A ladder of bounds on the lowest ¹A₁, ³B₂ and ¹B₂ levels of LiHe₂⁵⁺ (isosceles triangle with apex angle 150°, R = 1 bohr)

Two electrons move in the continuum around fixed nuclei: He(1) and He(2) are each a distance R from Li, at an angle of 150°, where R = 1. In atomic units Ĥ = h₁ + h₂ + 1/r₁₂, with h = −∇²/2 − 2/r_He(1) − 3/r_Li − 2/r_He(2). Energies omit the nuclear repulsion, 2·6/1 + 4/1.9319 ≈ 14.071. The point group is C2v, with He(1) at (0, 0.97, −0.11), Li at (0, 0, 0.15) and He(2) at (0, −0.97, −0.11). In each of the sectors ¹A₁ (totally symmetric), ³B₂ (transforming like y) and ¹B₂, the levels are E₀ ≤ E₁ ≤ …, with each multiplet counted once. Enclose E₀.

Bounds are rounded outwards (lower ones and ρ down, upper ones up). Percentage gaps come from the printed numbers.

The simplest bound unites the centres. With the hydrogen-like g_A = −∇²/2 − 7/r_A, h = (2/7)g_He(1) + (3/7)g_Li + (2/7)g_He(2), so dropping the repulsion and filling each g's shells gives at least −49 for singlets (1s²) and −30.625 for triplets (1s 2s). The states of h below −1.16 are counted by the eigenvalues above 1 of its Birman–Schwinger kernel. Expanding that in 1950 Sturmians, with a bound on the rest, shows that eigenvalue number 31 is at most 0.978, so there are only 30: 13×a₁ + 7×b₂ + 7×b₁ + 3×a₂. Gaussian orbitals |i⟩ approximate those, and 3×b₂ + 6×a₁ + 3×b₁ + a₂ more allow for correlation. Bounds on their residuals prove h ≥ Σ eᵢ|i⟩⟨i| − 1.16(1 − P), where P projects on all 43. These are the main ones used below, with their radius about the centre of charge, their mean inverse distance from each kind of centre (which shows where they sit) and their e:

orbital | √⟨r²⟩ | ⟨1/r_He(1)⟩ | ⟨1/r_Li⟩ | e
1a₁ | 0.593 | 1.06 | 2.94 | −8.577
1b₂ | 1.08 | 1.47 | 1.09 | −5.755
2a₁ | 1.18 | 1.33 | 1.38 | −4.819
3a₁ | 1.3 | 0.82 | 1.06 | −3.860
4a₁ | 1.6 | 0.74 | 0.78 | −3.008
2b₂ | 1.7 | 0.73 | 0.73 | −2.697
3b₂ | 2.2 | 0.63 | 0.61 | −2.460

¹A₁ has 19·20/2 (a₁⊗a₁) + 10·11/2 (b₂⊗b₂) + 10·11/2 (b₁⊗b₁) + 4·5/2 (a₂⊗a₂) = 310 configurations. ³B₂ has 19·10 (a₁⊗b₂) + 10·4 (b₁⊗a₂) = 230 configurations. ¹B₂ has 19·10 (a₁⊗b₂) + 10·4 (b₁⊗a₂) = 230 configurations. Without repulsion a configuration has its bare energy, the sum of its e. A state with an electron outside P is only known to lie above −8.577 − 1.16 = −9.737, a ceiling on every bound from these orbitals. Bazley's projection restores part of the repulsion: by Cauchy–Schwarz, 1/r₁₂ is at least the operator that is (Q r₁₂ Q)⁻¹ on a set Q of configurations and 0 elsewhere, so that replacement lowers every level.

Alone in Q, a configuration is lifted by 1/⟨r₁₂⟩, which is less than its true ⟨1/r₁₂⟩, while the others stay at their bare energies. The lowest few are:

sector | configuration | bare | ⟨r₁₂⟩ | bare + 1/⟨r₁₂⟩ | ⟨1/r₁₂⟩
¹A₁ | (1a₁)² | −8.577 − 8.577 = −17.154 | 0.7408 | −15.80 | 1.84
¹A₁ | 1a₁ 2a₁ | −8.577 − 4.819 = −13.396 | 1.179 | −12.55 | 1.26
¹A₁ | 1a₁ 3a₁ | −8.577 − 3.860 = −12.437 | 1.225 | −11.62 | 1.08
¹A₁ | 1a₁ 4a₁ | −8.577 − 3.008 = −11.585 | 1.636 | −10.97 | 0.767
³B₂ | 1a₁ 1b₂ | −8.577 − 5.755 = −14.332 | 1.270 | −13.54 | 0.907
³B₂ | 1a₁ 2b₂ | −8.577 − 2.697 = −11.274 | 1.677 | −10.68 | 0.700
³B₂ | 1a₁ 3b₂ | −8.577 − 2.460 = −11.037 | 2.167 | −10.58 | 0.557
³B₂ | 1b₂ 2a₁ | −5.755 − 4.819 = −10.574 | 1.828 | −10.03 | 0.654
¹B₂ | 1a₁ 1b₂ | −8.577 − 5.755 = −14.332 | 1.031 | −13.36 | 1.23
¹B₂ | 1a₁ 2b₂ | −8.577 − 2.697 = −11.274 | 1.663 | −10.67 | 0.743
¹B₂ | 1a₁ 3b₂ | −8.577 − 2.460 = −11.037 | 2.150 | −10.57 | 0.624
¹B₂ | 1b₂ 2a₁ | −5.755 − 4.819 = −10.574 | 1.031 | −9.60 | 1.35

With Q made of all configurations of the lowest orbitals (52 s in all), each sector's first two levels are bounded as follows:

orbitals | size of Q in ¹A₁ | E₀ ≥ | E₁ ≥ | size of Q in ³B₂ | E₀ ≥ | E₁ ≥ | size of Q in ¹B₂ | E₀ ≥ | E₁ ≥
1 | 1 | −15.805 | −13.396 | 0 | −14.332 | −11.274 | 0 | −14.332 | −11.274
2 | 2 | −15.788 | −13.396 | 1 | −13.545 | −11.274 | 1 | −13.363 | −11.274
3 | 4 | −15.726 | −12.446 | 2 | −13.522 | −11.274 | 2 | −13.349 | −11.274
4 | 5 | −15.721 | −12.446 | 2 | −13.522 | −11.274 | 2 | −13.349 | −11.274
6 | 12 | −15.701 | −12.443 | 4 | −13.517 | −11.274 | 4 | −13.341 | −11.274
9 | 18 | −15.697 | −12.441 | 13 | −13.500 | −10.674 | 13 | −13.307 | −10.665
13 | 34 | −15.686 | −12.410 | 21 | −13.499 | −10.673 | 21 | −13.306 | −10.664
30 | 153 | −15.670 | −12.394 | 112 | −13.491 | −10.651 | 112 | −13.291 | −10.642
36 | 211 | −15.656 | −12.382 | 167 | −13.483 | −10.630 | 167 | −13.265 | −10.616
43 | 310 | −15.566 | −12.288 | 230 | −13.460 | −10.626 | 230 | −13.219 | −10.614

For a normalized ψ of K symmetrized correlated Gaussians, λ = ⟨Ĥ⟩ is an upper bound and r = (Ĥ − λ)ψ is the residual. If λ < ρ ≤ E₁, then (Ĥ − E₀)(Ĥ − ρ) ≥ 0, which gives Temple's E₀ ≥ λ − ‖r‖²/(ρ − λ). Even with half its kinetic energy, h is certified to stay above −13.7. So with T the electrons' kinetic energy and any s > 0, Ĥ + c ≥ (T + s)/2 for c = 27.4 + s/2. Dividing the product by Ĥ + c discounts the residual's short wavelengths, and gives the weighted bound E₀ ≥ λ − μ(ρ + c)/(ρ − λ) for a certified μ ≥ 2⟨r|(T + s)⁻¹|r⟩. Both norms are rounded up far enough to cover the rounding of λ.

¹A₁ has ρ = −12.288, s = 5 and c = 29.9:

K | λ | ‖r‖² | μ | Temple's bound | weighted bound | seconds
4 | −15.363 | 26.3 | 0.190 | −23.92 | −16.452 | 0.07
8 | −15.429 | 18.6 | 0.0665 | −21.36 | −15.802 | 0.2
16 | −15.4546 | 8.01 | 0.0114 | −17.99 | −15.5181 | 0.4
32 | −15.45864 | 4.70 | 0.00175 | −16.95 | −15.46837 | 0.9
64 | −15.459262 | 1.50 | 0.000147 | −15.933 | −15.460079 | 3.3
128 | −15.4593116 | 0.647 | 1.38×10⁻⁵ | −15.664 | −15.4593883 | 9.8
256 | −15.45931611 | 0.312 | 1.74×10⁻⁶ | −15.5577 | −15.45932578 | 37

In the last row ρ − λ = 3.17131611, so the weighted bound subtracts 1.74×10⁻⁶·17.612/3.17131611 ≤ 0.00000967.

³B₂ has ρ = −10.626, s = 5 and c = 29.9:

K | λ | ‖r‖² | μ | Temple's bound | weighted bound | seconds
4 | −13.307 | 21.7 | 0.234 | −21.41 | −14.990 | 0.07
8 | −13.405 | 13.7 | 0.0685 | −18.34 | −13.881 | 0.1
16 | −13.431 | 7.70 | 0.0154 | −16.18 | −13.537 | 0.3
32 | −13.4379 | 3.00 | 0.00208 | −14.51 | −13.4522 | 0.9
64 | −13.43866 | 1.22 | 0.000197 | −13.873 | −13.44001 | 2.9
128 | −13.438725 | 0.575 | 2.07×10⁻⁵ | −13.644 | −13.438867 | 9.1
256 | −13.4387317 | 0.232 | 3.03×10⁻⁶ | −13.5213 | −13.4387525 | 35

In the last row ρ − λ = 2.8127317, so the weighted bound subtracts 3.03×10⁻⁶·19.274/2.8127317 ≤ 0.0000208.

¹B₂ has ρ = −10.614, s = 5 and c = 29.9:

K | λ | ‖r‖² | μ | Temple's bound | weighted bound | seconds
4 | −13.043 | 22.6 | 0.224 | −22.35 | −14.822 | 0.07
8 | −13.136 | 14.4 | 0.0685 | −18.85 | −13.660 | 0.1
16 | −13.161 | 7.96 | 0.0155 | −16.29 | −13.279 | 0.3
32 | −13.1678 | 3.40 | 0.00255 | −14.50 | −13.1871 | 0.7
64 | −13.16874 | 1.68 | 0.000275 | −13.827 | −13.17082 | 2.5
128 | −13.168835 | 0.570 | 2.58×10⁻⁵ | −13.392 | −13.169030 | 8.4
256 | −13.1688434 | 0.265 | 3.55×10⁻⁶ | −13.273 | −13.1688702 | 34

In the last row ρ − λ = 2.5548434, so the weighted bound subtracts 3.55×10⁻⁶·19.286/2.5548434 ≤ 0.0000268.

Here are the lower bounds together. In brackets is each one's gap to the best upper bound, relative to the ionization energy (the ion's ground energy, from a separate trial function, less this level's upper bound: −8.575 + 15.459 = 6.884 for ¹A₁, −8.575 + 13.438 = 4.863 for ³B₂, −8.575 + 13.168 = 4.593 for ¹B₂).

method | ¹A₁ | ³B₂ | ¹B₂
united centres | −49 (487%) | −30.625 (353%) | −49 (780%)
bare | −17.154 (25%) | −14.332 (18%) | −14.332 (25%)
Bazley, one configuration | −15.805 (5.0%) | −13.545 (2.2%) | −13.363 (4.2%)
Bazley, 43 orbitals | −15.566 (1.5%) | −13.460 (0.44%) | −13.219 (1.1%)
Temple | −15.5577 (1.4%) | −13.5213 (1.7%) | −13.273 (2.3%)
weighted | −15.45932578 (0.00014%) | −13.4387525 (0.00043%) | −13.1688702 (0.00058%)
E₀ ∈ | [−15.45932578, −15.45931611] | [−13.4387525, −13.4387317] | [−13.1688702, −13.1688434]

³B₂ − ¹A₁ is in [2.02056361, 2.02059408], and the first row whose bound on ³B₂ proves that order is "bare". ¹B₂ − ¹A₁ is in [2.29044591, 2.29048238], and the first row whose bound on ¹B₂ proves that order is "bare". Adding at least 14.070 for the centres puts ¹A₁ above −1.390, at least 5.832 above separated ground-state Li⁺ + He²⁺ + He²⁺ (at most −(3 − 5/16)² ≤ −7.222, by a screened 1s² trial function). Adding at least 14.070 for the centres puts ³B₂ above 0.631, at least 7.131 above separated ground-state Li²⁺ + He⁺ + He²⁺ (−9/2 − 2 = −6.5). The lowest triplet is ³B₂, as the same methods give ³A₁ ≥ −12.538, ³B₁ ≥ −11.690 and ³A₂ ≥ −10.590. The last trial functions have these means, which are not bounds (Σ runs over the electrons, and equivalent centres are averaged):

state | kinetic energy | r₁₂ | 1/r₁₂ | Σ1/r_He(1) | Σ1/r_Li
¹A₁ | 7.537 | 0.860 | 1.549 | 2.173 | 5.284
³B₂ | 7.463 | 1.34 | 0.858 | 2.532 | 3.878
¹B₂ | 7.702 | 1.14 | 1.082 | 2.474 | 4.019